Carrying a lower bound's operators from one geometry to the next: 7 electrons in 5 orbitals of the radical N=C[O] with its N–C bond stretched to 1.65 Å

The radical CH₂NO (SMILES N=C[O]), with its N–C bond stretched from 1.27 to 1.65 Å. It lies in the xy plane. We keep 7 electrons in 5 localized ROHF/cc-pVDZ orbitals of the doublet, and freeze the other 16. Filled in the mean field: 1 = σ(N–C), 2 = p(O), 3 = pz(N). Half filled: 4 = sp(N). Empty: 5 = σ*(N–C).

Let a_p and b_p remove an up and a down electron from orbital p, and E_pq = a_p†a_q + b_p†b_q. Then H = Σ h_pq E_pq + ½ Σ (pq|rs) (E_pq E_rs − δ_qr E_ps) is defined by these rounded integrals, with h_pq = h_qp and (pq|rs) = (qp|rs) = (rs|pq). Any others are set to zero. That can drop small repulsion integrals. With that and the rounding, this H is only a model of the active space. Energies are in millihartree.
h11 = −3581, h22 = −2456, h33 = −3030, h44 = −3050, h55 = −2684, h12 = −17, h14 = −59, h15 = −310, h24 = 95, h25 = 124, h45 = 60
(11|11) = 685, (11|22) = 277, (11|33) = 542, (11|44) = 532, (11|55) = 598, (22|22) = 722, (22|33) = 217, (22|44) = 219, (22|55) = 357, (33|33) = 612, (33|44) = 556, (33|55) = 470, (44|44) = 646, (44|55) = 467, (55|55) = 612
(12|12) = 7, (13|13) = 68, (14|14) = 69, (15|15) = 141, (24|24) = 10, (25|25) = 44, (34|34) = 35, (35|35) = 22, (45|45) = 45
(11|12) = −9, (11|14) = −9, (11|15) = 86, (11|24) = −30, (11|25) = −63, (22|12) = 8, (22|14) = −19, (22|15) = −54, (22|24) = 51, (22|25) = 95, (22|45) = 46, (33|12) = −22, (33|14) = 30, (33|15) = 121, (33|24) = −31, (33|25) = −41, (33|45) = −50, (44|12) = −24, (44|14) = 66, (44|15) = 111, (44|24) = −40, (44|25) = −39, (44|45) = −59, (55|12) = 8, (55|14) = −36, (55|15) = 10, (55|24) = −17, (55|25) = −53, (55|45) = 13
(12|14) = −12, (12|15) = −28, (12|25) = −5, (12|45) = 9, (13|23) = −7, (13|34) = 17, (13|35) = 26, (14|15) = 31, (14|24) = −10, (14|25) = 5, (15|24) = −9, (15|45) = −48, (23|34) = −4, (23|35) = −4, (24|25) = 18, (24|45) = 4

E₀ is the lowest energy of this finite-basis H for 7 electrons with total spin 1/2. ⟨H⟩ is linear in the moments γ_pq = ⟨E_pq⟩ and Γ(pq|rs) = ⟨E_pq E_rs⟩ − δ_qr γ_ps, the spin-free one- and two-electron reduced density matrices (RDMs). As H is real, we can take the state to be real, with γ_pq = γ_qp and Γ(pq|rs) = Γ(rs|pq) = Γ(qp|sr). Minimizing ⟨H⟩ over all values of the moments that meet a chosen set of necessary conditions is a semidefinite program, and gives a lower bound (the variational 2-RDM method, or bootstrap).

Our operators are the excitations E_pq, the triplet excitations M_pq = √6 b_p†a_q, the singlet pairs S_pq = b_q a_p + b_p a_q, the triplet pairs T_pq = √6 a_q a_p, the hole pairs S† and T†, and c_p = √2 a_p and c†. The square roots only clear fractions. Averaging a state over all directions of its spin leaves γ and Γ unchanged, so we always do so, for trial states too. Then γ and Γ determine the averages of our operators' products. Normal ordering gives
⟨E_pq†E_rs⟩ = δ_pr γ_qs + Γ(qp|rs)
⟨M_pq†M_rs⟩ = 3δ_pr γ_qs − Γ(qp|rs) − 2Γ(qs|rp)
⟨T_pq†T_rs⟩ = Γ(pr|qs) − Γ(ps|qr)
For holes, add 2δ_pq w_rs + 2δ_rs w_pq − δ_ps w_rq − δ_rq w_ps to each Γ(pq|rs), where w = δ − γ.

The N-representability conditions that we impose are:
- Sum rules, two for the number of electrons and one for the total spin: Σ γ_pp = 7, Σ_r Γ(pq|rr) = 6γ_pq and Σ Γ(pq|qp) = −12.
- Box bounds: 0 ≤ γ_pp ≤ 2, 0 ≤ Γ(pp|qq) ≤ 4, and any other γ is within ±1 and Γ within ±2.
- ⟨A†A⟩ ≥ 0 for each single operator A above.
- The square O†O has ⟨O†O⟩ ≥ 0 for every real combination O of the operators in a chosen basis, so that their moment matrix ⟨A†B⟩ is positive semidefinite. It has a block for each type of operator, and the constant 1 counts as type E. Complete blocks give the P (S, T), Q (S†, T†) and G (E, M) conditions.

This H is small enough to diagonalize, so we do that first. To make a trial state, we take the main kets of the exact lowest state, and optimize and round their amplitudes. This trial state, which we don't normalize, gives an upper bound. In its kets, pq creates the singlet pair a_p†b_q† + a_q†b_p†, pp creates a_p†b_p†, and a lone p creates a_p†.
ψ = 200|11 22 44 3⟩ − 17|22 44 55 3⟩ − 9|11 22 55 3⟩ − 8|14 22 55 3⟩ + 8|22 35 44 1⟩ + 4|11 22 45 3⟩ − 4|11 44 55 3⟩ + 2|15 22 44 3⟩
Its energy is U ≈ −12704.680, and its correlation energy, counted from its first ket, is 21. The orbitals hold 1.98, 2.00, 1.00, 1.99 and 0.03 electrons. By the gap we mean U minus the lower bound, and by a gain or loss a rise or fall of the lower bound. We also solve with complete blocks beforehand, and use that bound and E₀ to judge our progress and decide when to stop.

We start from the 67 operators that come nearest to annihilating ψ, and add 1 by a quick search that, after each solve, takes the candidate with the highest estimated gain per operator. That gives this basis:
Block E: all but the constant, E11, E22, E31, E32, E33, E34, E44, E51, E52, E53 and E54
Block M: all but M31, M32, M33, M34, M51, M52, M53 and M54
Block S: S15, S25, S33, S35, S45, S55
Block S†: all but S35†
Block T: T15, T25, T35, T45
Block T†: all but T35†
Block c: c5
Block c†: c1†, c2†, c4†
The bound is then −12832.1.

At each step we look for single operators or small groups that would rule out the current minimizer, and shortlist them, mainly by cheap estimates that use ψ. We try each candidate by solving again, and keep the one that raises the bound most per operator. Those that we show or work through are picked afterwards: the winner, and a sample that favours large gains and violations. Choices are made before rounding, and ties or very near ties are broken arbitrarily. Gains, losses and computed bounds follow from the rounded gaps, so a very small gain or loss shows as zero. Moments, matrix entries, weights and other diagnostics are each rounded from unrounded values, so they can disagree in the last digits, or show as zero when small. Numbers are computed in floating point unless they are called proved. Proved bounds are rounded outwards, and the windows between them come from the printed numbers, as do percentages. By the minimizer we mean the optimal moments, taken near their analytic centre if they aren't unique.

In tables, O combines the new operators, and perhaps some already in the basis, so that its square has a negative average at the minimizer.

Steps 1 to 5, showing only what we keep:
step | gap | add | O | ⟨O†O⟩ | in ψ | gain
1 | 127.4 | S35† | S13† + 0.8 S35† | −2.6 | 0.55 | 114.4
2 | 13.00 | E31 | E35 + 0.2 E31 | −0.053 | 0.029 | 2.09
3 | 10.91 | S11 | S55 + 0.1 S11 | −0.033 | 0.023 | 1.26
4 | 9.65 | S44 | S45 − 0.2 S44 | −0.10 | 0.15 | 1.91
5 | 7.74 | S14 | S55 + 0.1 S11 − 0.1 S14 + 0.1 S44 | −0.028 | 0.016 | 1.88

With 5 operators added, the gap is 5.86. We stop here, and accept this gap against the 2.036 that complete blocks would leave. We try removing each operator in turn, and drop 29 that add little. We keep these, with a gap of 6.20:
Complete blocks: S†
Block E: E12, E15, E21, E24, E25, E31, E35, E41, E45
Block M: M11, M12, M14, M21, M44, M45, M55
Block S: S11, S14, S15, S25, S33, S44, S45, S55
Block T†: T12†, T15†, T24†, T25†, T45†

The dual solution is a certificate: it writes ⟨H⟩ as the bound plus nonnegative terms, such as weighted squares. A term's slack is its value in ψ, so the slacks add up to the gap and show where the bound, or ψ, falls short. In a tight certificate, an operator's square can therefore have a large weight only if the operator nearly annihilates ψ. A certificate's split into squares isn't unique, so squares that we quote in different places can come from different splits.

The sum-of-squares certificate for the conditions that we chose, rounded to rational numbers and verified in exact arithmetic, proves E₀ ≥ −12710.88. These are some of its main squares:
weight | operator | slack
242 | S22† + 0.27 S25† + 0.16 S24† + 0.05 S12† + … | 0.4
210 | S11† − 0.28 S14† + 0.12 S55† − 0.1 S25† + … | 0.2
176 | S14† + 0.37 S15† + 0.14 S44† + 0.08 S33† + … | 0.1
109 | S55 − 0.4 S15 + 0.09 S11 − 0.08 S25 + … | 0.4
Since S22† puts an electron into the nearly full p(O), it nearly annihilates ψ, and its square averages to only 0.0016 there.
To see why S11† and S55† go together, note that S11†|22 44 55 3⟩ = S55†|11 22 44 3⟩. These kets have amplitudes −17 and 200 in ψ, so they cancel in S11† + 0.085 S55†. Its square averages to 0 in ψ, against 0.028 for S11† alone.
Since S14† puts an electron into the nearly full sp(N), it nearly annihilates ψ, and its square averages to only 0.0063 there.

With the trial state, we have proved −12710.88 ≤ E₀ ≤ −12704.68, a window of 6.20, or 30% of ψ's correlation energy. Our earlier diagonalization gave E₀ ≈ −12704.97, so the lower bound is off by 5.91 and the upper by 0.29.

The next geometry: 7 electrons in 5 orbitals of the radical N=C[O]. The orbitals are now 1 = σ(N–C), 2 = p(O), 3 = πz(N–C), 4 = sp(N), 5 = σ*(N–C). We number each geometry's orbitals to match the last as well as we can, by their names, integrals and mean-field density, and carry each operator over by those numbers. H now has these integrals:
h11 = −4191, h22 = −2552, h33 = −3278, h44 = −3201, h55 = −2661, h12 = −19, h14 = 25, h15 = −256, h24 = 102, h25 = 112, h45 = 12
(11|11) = 828, (11|22) = 304, (11|33) = 600, (11|44) = 565, (11|55) = 720, (22|22) = 728, (22|33) = 252, (22|44) = 245, (22|55) = 348, (33|33) = 604, (33|44) = 548, (33|55) = 546, (44|44) = 643, (44|55) = 519, (55|55) = 699
(12|12) = 4, (13|13) = 78, (14|14) = 60, (15|15) = 150, (23|23) = 2, (24|24) = 8, (25|25) = 24, (34|34) = 31, (35|35) = 29, (45|45) = 37
(11|12) = −13, (11|14) = −36, (11|15) = 67, (11|24) = −26, (11|25) = −53, (11|45) = 9, (22|12) = 12, (22|14) = −8, (22|15) = −42, (22|24) = 40, (22|25) = 70, (22|45) = 29, (33|12) = −17, (33|14) = 2, (33|15) = 99, (33|24) = −29, (33|25) = −34, (33|45) = −25, (44|12) = −21, (44|14) = 40, (44|15) = 108, (44|24) = −39, (44|25) = −31, (44|45) = −31, (55|12) = −4, (55|14) = −43, (55|15) = 22, (55|24) = −19, (55|25) = −44, (55|45) = 7
(12|14) = −5, (12|15) = −21, (12|24) = 3, (12|45) = 4, (13|23) = −6, (13|34) = 13, (13|35) = 25, (14|15) = 24, (14|24) = −8, (14|25) = 2, (14|45) = 14, (15|24) = −12, (15|25) = −3, (15|45) = −35, (23|34) = −4, (23|35) = −4, (24|25) = 10, (24|45) = 3, (34|35) = 4

As before, we first diagonalize H, solve with complete blocks, and make a trial state:
ψ = 500|11 22 33 4⟩ − 26|22 33 55 4⟩ + 8|11 33 44 2⟩ − 8|22 33 55 1⟩ − 7|11 22 55 4⟩ + 6|22 33 44 5⟩ + 5|22 33 45 1⟩ − 4|11 33 55 4⟩ − 4|15 33 44 2⟩ + 3|11 33 44 5⟩
Its energy is U ≈ −14019.783, and its correlation energy, counted from its first ket, is 9.8. The orbitals hold 1.99, 2.00, 2.00, 1.00 and 0.01 electrons.

With the same 44 operators, the bound is −14025.94 and the gap is 6.16. This is what removing some of them would lose, for the last H and for this one:
operator | loss before | loss now
E15 | 0.36 | 0.09
E24 | 0.35 | 0.18
E45 | 1.15 | 0.79
S45 | 4.69 | 0.57
S11† | 138.8 | 157.7
S14† | 121.0 | 72.8
S45† | 84.0 | 52.3

If a square averages to −v at the minimizer, forcing it up to zero should raise the bound by about kv²/2, where k is its stiffness. A new operator often gains more than that, since it allows other squares too. One extra solve gives the stiffness of every square: 1/k = gᵀ(∇²Φ)⁻¹g, where g is the gradient of that average with respect to the independent moments, and Φ = −μ Σ log det is the interior-point solver's barrier, summed over the blocks and scalar inequalities, at the central path's point with μ = gap/200.

Step 1. The gap is 6.16. We try 35 candidates, and show 10.
(a) The minimizer has Γ(15|24) = 0.13 (0.02 in ψ; coefficient −24 in ⟨H⟩, counting every term with this moment) and Γ(15|15) = −0.136 (−0.104 in ψ; coefficient 150 in ⟨H⟩). For A = E15, B = E24 and C = E51,
⟨A†A⟩ = γ55 + Γ(15|51) = 0.010
⟨A†B⟩ = Γ(15|42) = 0.0005, ⟨B†B⟩ = γ44 + Γ(24|42) = 0.014
⟨A†C⟩ = Γ(15|15) = −0.136, ⟨B†C⟩ = Γ(15|24) = 0.132, ⟨C†C⟩ = γ11 + Γ(15|51) = 1.99
So O = A − 0.8B + 0.1C has ⟨O†O⟩ = −0.010, against 0.0042 in ψ.
Adding E51 would give the enlarged matrix the lowest eigenvalue −0.010, whose eigenvector's square has stiffness 24000, which suggests a gain of 1.2. It gains 1.74.
(b) The minimizer has Γ(12|44) = 0.16 (0.00 in ψ; coefficient −42 in ⟨H⟩) and Γ(14|42) = −0.15 (0.00 in ψ; coefficient −16 in ⟨H⟩). For A = T14† and B = T24†,
⟨A†A⟩ = 6 − 3γ11 − 3γ44 + Γ(11|44) − Γ(14|41) = 0
⟨A†B⟩ = −3γ12 + Γ(12|44) − Γ(14|42) = 0.30, ⟨B†B⟩ = 6 − 3γ22 − 3γ44 + Γ(22|44) − Γ(24|42) = 0.00
So O = A − B has ⟨O†O⟩ = −0.60, against 0.009 in ψ.
Adding T14† would give eigenvalue −0.30 and stiffness 34, so we expect 1.5. It gains 0.65.
(c) The minimizer has Γ(13|32) = 0.153 (0.00 in ψ; coefficient −12 in ⟨H⟩), γ22 = 1.98, γ33 = 1.999, Γ(11|22) = 3.96, Γ(12|21) = −1.98, Γ(12|33) = −0.15 and Γ(33|33) = 1.999. For O = M33 + 0.9 M12,
⟨O†O⟩ = [3γ33 − 3Γ(33|33)] + 0.81[3γ22 − 2Γ(11|22) − Γ(12|21)] − 1.8[Γ(12|33) + 2Γ(13|32)] = 0.00 + 0.00 − 0.28 = −0.28, against 0.015 in ψ.
Adding M33 would give eigenvalue −0.22 and stiffness 60, so we expect 1.5. It gains 0.64.
Gains from other candidates: E11 and E44 → 0.81; E32 → 0.82; E42 → 1.05; E44 → 0.78; E53 → 0.16; M15 → 0.14; M52 → 0.05.
We keep E51, which moves an electron from σ(N–C) to σ*(N–C). Note that E15|22 33 55 4⟩ = E51|11 22 33 4⟩. These kets have amplitudes −26 and 500 in ψ, so they cancel in E15 + 0.052 E51. Its square averages to 0.00076 in ψ, against 0.0061 for E15 alone. The new certificate has E51 in the square of E15 − 0.36 E24 + 0.33 E25 + 0.08 E51 + …, with weight 276, and its cross terms with E51 supply 45 of the coefficient 150 of Γ(15|15) in ⟨H⟩.

Step 2. The gap is 4.42. We try 36 candidates, and show 8.
Terms with most slack, taking at most one from each block: the square of E45 − 0.48 E21 − 0.37 E15 + 0.28 E24 + … with weight 158 has 0.9; the square of M55 − 0.79 M11 + 0.71 M12 − 0.36 M45 + … with weight 47 has 0.8; the square of S14† + 0.34 S12† − 0.32 S11† − 0.26 S22† + … with weight 167 has 0.7.
(a) The minimizer has Γ(15|24) = 0.10 (0.02 in ψ; coefficient −24 in ⟨H⟩). For A = E15, B = E42 and C = E51,
⟨A†A⟩ = γ55 + Γ(15|51) = 0.008
⟨A†B⟩ = Γ(15|24) = 0.105, ⟨B†B⟩ = γ22 + Γ(24|42) = 0.98
⟨A†C⟩ = Γ(15|15) = −0.12, ⟨B†C⟩ = Γ(15|42) = 0.00, ⟨C†C⟩ = γ11 + Γ(15|51) = 1.99
So O = A − 0.1B + 0.06C has ⟨O†O⟩ = −0.010, against 0.0077 in ψ.
Adding E42 would give eigenvalue −0.017 and stiffness 6900, so we expect 1.0. It gains 1.24.
(b) The minimizer has Γ(34|43) = −1.015 (−1.000 in ψ; coefficient 31 in ⟨H⟩) and γ45 = −0.005 (0.000 in ψ; coefficient 24 in ⟨H⟩). For A = E35 and B = E34,
⟨A†A⟩ = γ55 + Γ(35|53) = 0.000
⟨A†B⟩ = γ45 + Γ(34|53) = −0.0061, ⟨B†B⟩ = γ44 + Γ(34|43) = 0.001
So O = A + 0.9B has ⟨O†O⟩ = −0.010, against 0.0005 in ψ.
Adding E34 would give eigenvalue −0.0056 and stiffness 1300, so we expect 0.02. It gains 0.04.
(c) The minimizer has Γ(12|44) = 0.12 (0.00 in ψ; coefficient −42 in ⟨H⟩) and Γ(14|42) = −0.12 (0.00 in ψ; coefficient −16 in ⟨H⟩). For A = T14† and B = T24†,
⟨A†A⟩ = 6 − 3γ11 − 3γ44 + Γ(11|44) − Γ(14|41) = 0
⟨A†B⟩ = −3γ12 + Γ(12|44) − Γ(14|42) = 0.23, ⟨B†B⟩ = 6 − 3γ22 − 3γ44 + Γ(22|44) − Γ(24|42) = 0.00
So O = A − B has ⟨O†O⟩ = −0.46, against 0.009 in ψ.
Adding T14† would give eigenvalue −0.23 and stiffness 18, so we expect 0.48. It gains 0.36.
Gains from other candidates: the constant → 0.15; E22 → 0.18; E22 and E44 → 1.53; M33 → 0.33; S12, S22 and S24 → 0.17.
We keep E42, which moves an electron from p(O) to sp(N).

With 2 operators added, the gap is 3.18. We stop here, and accept this gap against the 1.117 that complete blocks would leave. We try removing each operator in turn, and drop E12, which adds little. The gap is then 3.21.

The sum-of-squares certificate for the conditions that we chose, rounded to rational numbers and verified in exact arithmetic, proves E₀ ≥ −14022.99. These are some of its main squares:
weight | operator | slack
340 | E15 + 0.23 E25 − 0.18 E24 + 0.09 E21 + … | 0.18
260 | S22† + 0.19 S25† + 0.12 S24† + 0.08 S11† + … | 0.16
229 | S55 − 0.17 S15 + 0.06 S11 − 0.06 S14 + … | 0.28
211 | S11† − 0.16 S12† − 0.14 S25† + 0.09 S33† + … | 0.12
Note that S55|22 33 55 4⟩ = S11|11 22 33 4⟩. These kets have amplitudes −26 and 500 in ψ, so they cancel in S55 + 0.052 S11. Its square averages to 0.0021 in ψ, against 0.013 for S55 alone.

With the trial state, we have proved −14022.99 ≤ E₀ ≤ −14019.78, a window of 3.21, or 33% of ψ's correlation energy. Our earlier diagonalization gave E₀ ≈ −14019.88, so the lower bound is off by 3.11 and the upper by 0.10.

Here is a summary, with the gap that each H has if we give it the final basis, or complete blocks:
N–C in Å | gap at first | added | dropped | kept | gap then | with the final basis | with complete blocks
1.65 | 127.4 | 5 | 29 | 44 | 6.20 | 6.32 | 2.036
1.27 | 6.16 | 2 | 1 | 45 | 3.21 | 3.21 | 1.117